Tangent bounds for a 2D quantum dot with 8 electrons (5 up, 3 down) at coupling 8

In the 2D continuum and in oscillator units, 8 electrons (5 up, 3 down) have H = Σ (pᵢ² + rᵢ²)/2 + Σ 8/rᵢⱼ, with 28 pairs. Bound the lowest energy E.

Final and intermediate bounds are rounded outwards (lower ones down, upper ones up), with their coefficients rounded in the safe direction. Gaps come from the printed bounds.

1. No repulsion. The shells hold 1, 2, 2 up and 1, 2 down, with eight quanta in all, so E ≥ 8 + 8 = 16.

2. One tangent. 1/r is convex in r², so 1/r ≥ 3/(2d) − r²/(2d³) for any d > 0, which leaves a solvable oscillator. The sum of rᵢⱼ² is the particle number times the sum of squared distances from the centre of mass, so only the relative modes soften, to a frequency Ω. Here Ω² = 1 − 64/d³ and the constant is 336/d. Filling shells, the relative modes give at least 15Ω. At and near the optimized d:
d = 4.1: Ω = √(1 − 64/4.1³) ≥ 0.2672 and E ≥ 1 + 15·0.2672 + 336/4.1 ≥ 86.95
d = 5.1: Ω = √(1 − 64/5.1³) ≥ 0.7193 and E ≥ 1 + 15·0.7193 + 336/5.1 ≥ 77.67

3. A tangent for each kind of pair. Take d = 4.03 for the 15 ↑↓ pairs, 4.2 for the ten ↑↑ pairs and 4.2 for the three ↓↓ pairs.
The ↑ and ↓ clouds oscillate against each other at √(1 − 64/4.03³) ≥ 0.1488.
Within ↑ there are at least 10 quanta with zero-point motion, at √(1 − 40/4.2³ − 24/4.03³) ≥ 0.3056.
Within ↓ there are at least 4 quanta with zero-point motion, at √(1 − 24/4.2³ − 40/4.03³) ≥ 0.2547.
E ≥ 1 + 0.1488 + 10·0.3056 + 4·0.2547 + 180/4.03 + 120/4.2 + 36/4.2 ≥ 87.03.

4. A determinant. Fill the unit oscillator's orbitals, labelled by right and left circular quanta: (0,0) (1,0) (0,1) (2,0) (0,2) for spin up; (0,0) (1,0) (0,1) for spin down. The pair distribution follows from the form factors ⟨a|e^(ik·r)|b⟩, quoted without e^(−x/2), where x = k²/2. Each mode contributes the Laguerre polynomial Lₙ(y) on the diagonal, and the squared modulus (m!/n!)y^(n−m)[Lₘ^(n−m)(y)]² between m < n quanta, with y = x/2. The squared form factors between different orbitals are x/2 for (0,0)(1,0), (0,0)(0,1); x²/8 for (0,0)(2,0), (0,0)(0,2); x²/4 for (1,0)(0,1); x − x²/2 + x³/16 for (1,0)(2,0), (0,1)(0,2); x³/16 for (1,0)(0,2), (0,1)(2,0); x⁴/64 for (2,0)(0,2).
The diagonal form factors sum to 8 − 4x + x²/4, whose square is 64 − 64x + 20x² − 2x³ + x⁴/16.
Exchange removes the sum of all squared moduli, 5 + 2x² + x⁴/16 (spin up) and 3 + x² (spin down).
Halving the rest, Σ⟨e^(ik·rᵢⱼ)⟩ = (28 − 32x + 17x²/2 − x³)e^(−x). By Fourier transformation, xʲe^(−x) adds to ⟨rˢ⟩ the Gaussian's value times (−s/2)(1 − s/2)…(j − 1 − s/2).
In Σ⟨1/rᵢⱼ⟩ the powers of x count as 1, 1/2, 3/4, 15/8 times √(π/2), which gives (28 − 16 + 51/8 − 15/8)·√(π/2) ≤ 20.680.
No particle can lose a quantum, so the centre of mass is in its ground state, and the relative motion has the oscillator energy 8 + 7 = 15, half of it kinetic.

5. The upper bound. Stretching only the relative coordinates by t gives ⟨H⟩ ≤ 1 + 15/(2t²) + 15t²/2 + 165.44/t. At t = 2.26, E ≤ 113.98.

Result: 87.03 ≤ E ≤ 113.98. Relative to the trial energy's rise above step 1, 97.98, the gaps are 27.6% (one tangent) and 27.5% (tangents by spin). The trial state's pairs have an rms distance of 2.26·√(8·15/28) ≈ 4.68 and a mean 1/r of 0.327, where step 2's tangent at d = 4.1 credits them with 0.207.

The single tangent and the same determinant at other couplings, with gaps relative to the upper bound's rise above 16:
Coupling 1.6: 34.759 ≤ 1 + 15·√(1 − 12.8/2.7³) + 67.2/2.7 ≤ E ≤ 1 + (15/2)(1.43² + 1/1.43²) + 33.088/1.43 ≤ 43.143, a gap of 30.9%
Coupling 4.8: 63.44 ≤ 1 + 15·√(1 − 38.4/3.5³) + 201.6/3.5 ≤ E ≤ 1 + (15/2)(1.9² + 1/1.9²) + 99.264/1.9 ≤ 82.40, a gap of 28.6%
Coupling 12: 112.58 ≤ 1 + 15·√(1 − 96/4.64³) + 504/4.64 ≤ E ≤ 1 + (15/2)(2.6² + 1/2.6²) + 248.16/2.6 ≤ 148.26, a gap of 27.0%
Coupling 20: 156.81 ≤ 1 + 15·√(1 − 160/5.47³) + 840/5.47 ≤ E ≤ 1 + (15/2)(3² + 1/3²) + 413.6/3 ≤ 207.2, a gap of 26.4%
Coupling 40: 247.3 ≤ 1 + 15·√(1 − 320/6.86³) + 1680/6.86 ≤ E ≤ 1 + (15/2)(3.8² + 1/3.8²) + 827.2/3.8 ≤ 327.6, a gap of 25.8%

Second case. 8 electrons (5 up, 3 down) have H = Σ (pᵢ² + rᵢ²)/2 + Σ 1/rᵢⱼ, with 28 pairs.

1. No repulsion. As in the last case.

2. One tangent. Here Ω² = 1 − 8/d³ and the constant is 42/d. Filling shells, the relative modes give at least 15Ω. At and near the optimized d:
d = 2.2: Ω = √(1 − 8/2.2³) ≥ 0.4986 and E ≥ 1 + 15·0.4986 + 42/2.2 ≥ 27.569
d = 2.5: Ω = √(1 − 8/2.5³) ≥ 0.6985 and E ≥ 1 + 15·0.6985 + 42/2.5 ≥ 28.277
d = 3.1: Ω = √(1 − 8/3.1³) ≥ 0.8552 and E ≥ 1 + 15·0.8552 + 42/3.1 ≥ 27.376

3. A tangent for each kind of pair. Take d = 2.38 for the 15 ↑↓ pairs, 2.65 for the ten ↑↑ pairs and 2.5 for the three ↓↓ pairs.
The ↑ and ↓ clouds oscillate against each other at √(1 − 8/2.38³) ≥ 0.6376.
Within ↑ there are at least 10 quanta with zero-point motion, at √(1 − 5/2.65³ − 3/2.38³) ≥ 0.7132.
Within ↓ there are at least 4 quanta with zero-point motion, at √(1 − 3/2.5³ − 5/2.38³) ≥ 0.6611.
E ≥ 1 + 0.6376 + 10·0.7132 + 4·0.6611 + 22.5/2.38 + 15/2.65 + 4.5/2.5 ≥ 28.328.

4. A determinant. As in the last case.

5. The upper bound. Stretching only the relative coordinates by t gives ⟨H⟩ ≤ 1 + 15/(2t²) + 15t²/2 + 20.68/t. At t = 1.29, E ≤ 34.019.

Result: 28.328 ≤ E ≤ 34.019. Relative to the trial energy's rise above step 1, 18.019, the gaps are 31.9% (one tangent) and 31.6% (tangents by spin). The trial state's pairs have an rms distance of 1.29·√(8·15/28) ≈ 2.67 and a mean 1/r of 0.573, where step 2's tangent at d = 2.5 credits them with 0.372.

The single tangent and the same determinant at other couplings, with gaps relative to the upper bound's rise above 16:
Coupling 0.2: 18.6467 ≤ 1 + 15·√(1 − 1.6/2.16³) + 8.4/2.16 ≤ E ≤ 1 + (15/2)(1.07² + 1/1.07²) + 4.136/1.07 ≤ 20.0030, a gap of 33.9%
Coupling 0.6: 23.631 ≤ 1 + 15·√(1 − 4.8/2.33³) + 25.2/2.33 ≤ E ≤ 1 + (15/2)(1.19² + 1/1.19²) + 12.408/1.19 ≤ 27.344, a gap of 32.7%
Coupling 1.5: 33.714 ≤ 1 + 15·√(1 − 12/2.66³) + 63/2.66 ≤ E ≤ 1 + (15/2)(1.4² + 1/1.4²) + 31.02/1.4 ≤ 41.684, a gap of 31.0%
Coupling 2.5: 43.64 ≤ 1 + 15·√(1 − 20/2.97³) + 105/2.97 ≤ E ≤ 1 + (15/2)(1.6² + 1/1.6²) + 51.7/1.6 ≤ 55.45, a gap of 29.9%
Coupling 5: 65.04 ≤ 1 + 15·√(1 − 40/3.56³) + 210/3.56 ≤ E ≤ 1 + (15/2)(1.95² + 1/1.95²) + 103.4/1.95 ≤ 84.52, a gap of 28.4%